How low can the lattice energy of rigid-ion GaWP₃ be, over all crystal structures?

Ions are modelled as classical hard spheres with central point charges: Ga³⁺ of radius 0.6 Å, W⁶⁺ of radius 0.6 Å and P³⁻ of radius 2.1 Å. Two ions that don't overlap have the energy Z_i Z_j/r, with r in Å, so the unit is e²/(4πε₀ Å), about 14.4 eV. The radii only define a model, which needn't reproduce a real compound. Bound E₀, the infimum of the Ewald energy per formula unit over all periodic arrangements with the composition GaWP₃, at any density and with any cell.

Bounds are rounded outwards (lower ones down, upper ones up), and the separate crystals' energies up. Gaps come from the printed bounds, as does the final percentage saved, which is rounded up.

Onsager spreads each charge over its ion's surface. By Newton's theorem no pair energy changes, and the total with the self-energies Z²/(2R) is a nonnegative field energy. So E₀ ≥ −(9/0.6 + 36/0.6 + 27/2.1)/2 ≈ −(15 + 60 + 12.8571)/2 ≥ −44.0. Shells of like sign may overlap, since that only lowers their repulsion. So the cations' shells can grow by δ if the anions' shrink by δ. The best δ solves 9/(0.6 + δ)² + 36/(0.6 + δ)² = 27/(2.1 − δ)², and δ = 0.92 gives E₀ ≥ −(9/1.52 + 36/1.52 + 27/1.18)/2 ≈ −(5.9211 + 23.6842 + 22.8814)/2 ≥ −26.25.

The contact distances are Ga–Ga 1.2, Ga–W 1.2, Ga–P 2.7, W–W 1.2, W–P 2.7, P–P 4.2, and the radius ratios are 0.29 and 0.29. Each structure type (or its antitype) below has its free parameters tuned within a range and is shrunk until ions touch. Only the nearest shells are listed.
type | P around Ga | P around W | touching, to 0.5% | volume (Å³) | E, at most
ilmenite (c/a = 2.83) | 3 at 2.70, 3 at 3.31 | 3 at 2.70, 3 at 3.31 | Ga–P, W–P, P–P | 158 | −19.93
tilted perovskite (c/a = 2.73) | 3 at 2.70, 6 at 4.20 | 6 at 2.97, 6 at 5.40 | Ga–P, P–P | 169 | −19.83
cubic perovskite | 12 at 4.20, 24 at 7.27 | 6 at 2.97, 24 at 6.64 | P–P | 210 | −18.75
BaNiO₃ (c/a = 0.8) | 12 at 4.29–4.32, 15 at 7.39–7.41 | 6 at 2.97, 6 at 5.69 | P–P | 222 | −17.39
The first is R-3 (hexagonal axes) with a = 7.282 and c/a = 2.828, W at (0, 0, 0.359), Ga at (0, 0, 0.141), P at (0.334, 0, 0.25). Separate crystals, GaP (wurtzite type, −5.478) + WP₂ (ideal cristobalite type, −14.844), give −20.32, which is lower.
The ilmenite type lies 6.32 above the better smearing bound. No shells overlap in it, so all of that is field energy.

More generally, replace each pair energy by a smooth h_ij(r) that is no larger beyond contact. If the matrix of Fourier transforms ĥ_ij(k) is positive semidefinite, the sum of h over all pairs and self-pairs is a sum of squares over k, so E₀ ≥ −[h_GaGa(0) + h_WW(0) + 3h_PP(0)]/2. A semidefinite program takes h_ij as a Gaussian-smoothed pair energy plus a polynomial in r² times a Gaussian, and interval arithmetic verifies it. Its dual is the relaxed optimum, a set of neighbour shells (uncertified, and counted only above 0.02 neighbours) that no crystal need have. Gaps are relative to the best lattice energy found.
method | P touching Ga | P touching W | h_GaGa(0), h_WW(0), h_PP(0) | lower bound | gap | seconds (per Gaussian width)
ionic radii | – | – | 15.000, 60.000, 4.286 | −44.0 | 117% | –
shifted radii | – | – | 5.921, 23.684, 7.627 | −26.25 | 29% | –
degree 3 | 3.35 | 6.7 | 4.184, 16.735, 7.757 | −22.10 | 8.8% | 2.2
degree 7 | 3.03 | 6.05 | 4.247, 16.988, 7.250 | −21.50 | 5.8% | 3.2
degree 15 | 2.99 | 5.97 | 4.230, 16.919, 7.243 | −21.44 | 5.5% | 7.5
Degree 23 gave no better verified bound. So −21.44 ≤ E₀ ≤ −20.32.

nearest shells | relaxed optimum | ilmenite type
Ga around Ga | 10.1 at 4.86, 3.95 at 5.90 | 3 at 4.34, 1 at 5.81
W around Ga | 0.2 at 8.03, 3.07×10⁴ at 12.10 | 1 at 4.49, 3 at 4.83
P around Ga | 2.99 at 2.70, 11.1 at 5.45 | 3 at 2.70, 3 at 3.31
W around W | 10.1 at 4.86, 3.94 at 5.90 | 3 at 4.34, 1 at 5.81
P around W | 5.97 at 2.70, 22.2 at 5.45 | 3 at 2.70, 3 at 3.31
P around P | 12.7 at 4.20, 11.9 at 6.41 | 12 at 4.20–4.21, 6 at 5.94–5.95
Without the hard cores between like charges, the bound falls to −23.46, and the optimum has P–P pairs at 3.12.

So forming GaWP₃ from the separate crystals above can save at most 5.6% of their lattice energy.